Two coupled potential curves

(a) A particle on the line with two internal states has H = −d²/dx² + [[V₁, C], [C, V₂]] (ħ²/2m = 1), with V₁ = 4x² + 4x, V₂ = x² and C = x/2. Enclose its lowest energy E₀.
(b) As in (a), with C = x.
(c) As in (a), with C = 2x.

Bounds are rounded outwards (lower ones down, upper ones up). Gaps and percentages come from the rounded numbers as printed.

(a) Each channel obeys −d²/dx² ≥ W′ − W² with a W of its own. So with Uᵢ = Vᵢ + Wᵢ′ − Wᵢ², H ≥ E if U₁ > E and (U₁ − E)(U₂ − E) ≥ C² everywhere.

Take W₁ = W₂ = x, and E = −2/3. Then
  U₁ − E = 3x² + 4x + 5/3 = 3(x + 2/3)² + 1/3
  U₂ − E = 5/3
  (U₁ − E)(U₂ − E) − C² = 19x²/4 + 20x/3 + 25/9 = 4(x + 5/6)² + 3x²/4
so E₀ ≥ −2/3 > −0.667.

Take W₁ = 9x/5 + 1 and W₂ = 9x/10 + 1/10, and E = 3/5. Then
  U₁ − E = 19x²/25 + 2x/5 + 1/5 = (1/5)(x + 1)² + 14x²/25
  U₂ − E = 19x²/100 − 9x/50 + 29/100
  (U₁ − E)(U₂ − E) − C² = 361x⁴/2500 − 38x³/625 − 159x²/2500 + 2x/25 + 29/500 = (361/2500)(x² − 4x/19 − 1/2)² + (93/1250)(x + 1/3)² + 409/30000
so E₀ ≥ 3/5 = 0.6.

Upper bound. Put exp(−a(x − bᵢ)²/2) in channel i, with overlap exp(−a(b₁ − b₂)²/4). For a = 2, b₁ = −1/2 and b₂ = −1/2, the channels' energies are 1 + 1 − 1 = 1 and 1 + 1/4 + 1/4 = 3/2, and their coupling is −1/4. So E₀ ≤ 5/4 − √((1/4)² + 1/16) = 5/4 − √2/4 < 0.897.

So 0.600 ≤ E₀ ≤ 0.897, a gap of 16% of the height above the lower adiabatic curve's minimum (1.87). Numerically (uncertified) E₀ ≈ 0.8195. On the same scale the lower bounds −0.667 and 0.600 miss it by 79% and 12%, and the upper by 4.1%.

(b) Take W₁ = W₂ = 2x/3 + 1/3, and E = −2/3. Then
  U₁ − E = 32x²/9 + 32x/9 + 11/9 = (32/9)(x + 1/2)² + 1/3
  U₂ − E = 5x²/9 − 4x/9 + 11/9
  (U₁ − E)(U₂ − E) − C² = 160x⁴/81 + 32x³/81 + 22x²/9 + 308x/81 + 121/81 = (160/81)x²(x + 1/10)² + (196/81)(x + 11/14)² + 2x²/405
so E₀ ≥ −2/3 > −0.667.

Take W₁ = 5x/3 + 1 and W₂ = 5x/6 + 1/6, and E = 1/5. Then
  U₁ − E = 11x²/9 + 2x/3 + 7/15 = (11/9)(x + 3/11)² + 62/165
  U₂ − E = 11x²/36 − 5x/18 + 109/180
  (U₁ − E)(U₂ − E) − C² = 121x⁴/324 − 11x³/81 − 49x²/162 + 37x/135 + 763/2700 = (121/324)(x² − 2x/11 − 3/5)² + (2/15)(x + 13/18)² + 191/2430
so E₀ ≥ 1/5 = 0.2.

For a = 5/3, b₁ = −2/3 and b₂ = −2/3, the channels' energies are 5/6 + 6/5 − 8/9 = 103/90 and 5/6 + 3/10 + 4/9 = 71/45, and their coupling is −2/3. So E₀ ≤ 49/36 − √((13/60)² + 4/9) = 49/36 − √1769/60 < 0.661.

So 0.200 ≤ E₀ ≤ 0.661, a gap of 26% of the height above the lower adiabatic curve's minimum (1.77). Numerically (uncertified) E₀ ≈ 0.5768. On the same scale the lower bounds −0.667 and 0.200 miss it by 70% and 21%, and the upper by 4.8%.

(c) Take W₁ = W₂ = 2x/3 + 1/3, and E = −4/3. Then
  U₁ − E = 32x²/9 + 32x/9 + 17/9 = (32/9)(x + 1/2)² + 1
  U₂ − E = 5x²/9 − 4x/9 + 17/9
  (U₁ − E)(U₂ − E) − C² = 160x⁴/81 + 32x³/81 + 59x²/27 + 476x/81 + 289/81 = (160/81)(x² + x/10 − 1/2)² + (559/135)(x + 410/559)² + 4259/5031
so E₀ ≥ −4/3 > −1.334.

Take W₁ = 3x/2 + 1 and W₂ = x/2, and E = −4/5. Then
  U₁ − E = 7x²/4 + x + 13/10 = (7/4)(x + 2/7)² + 81/70
  U₂ − E = 3x²/4 + 13/10
  (U₁ − E)(U₂ − E) − C² = 21x⁴/16 + 3x³/4 − 3x²/4 + 13x/10 + 169/100 = (x + 1)²[(21/16)(x − 5/7)² + 4393/4536] + (4/81)(x − 41/40)²
so E₀ ≥ −4/5 = −0.8.

For a = 5/3, b₁ = −2/3 and b₂ = −1, the channels' energies are 5/6 + 6/5 − 8/9 = 103/90 and 5/6 + 3/10 + 1 = 32/15, and their coupling is −5e^(−5/108)/3. So E₀ ≤ 59/36 − √((89/180)² + 25e^(−5/54)/9) < −0.027.

So −0.800 ≤ E₀ ≤ −0.027, a gap of 47% of the height above the lower adiabatic curve's minimum (1.64). Numerically (uncertified) E₀ ≈ −0.0883. On the same scale the lower bounds −1.334 and −0.800 miss it by 76% and 43%, and the upper by 3.7%.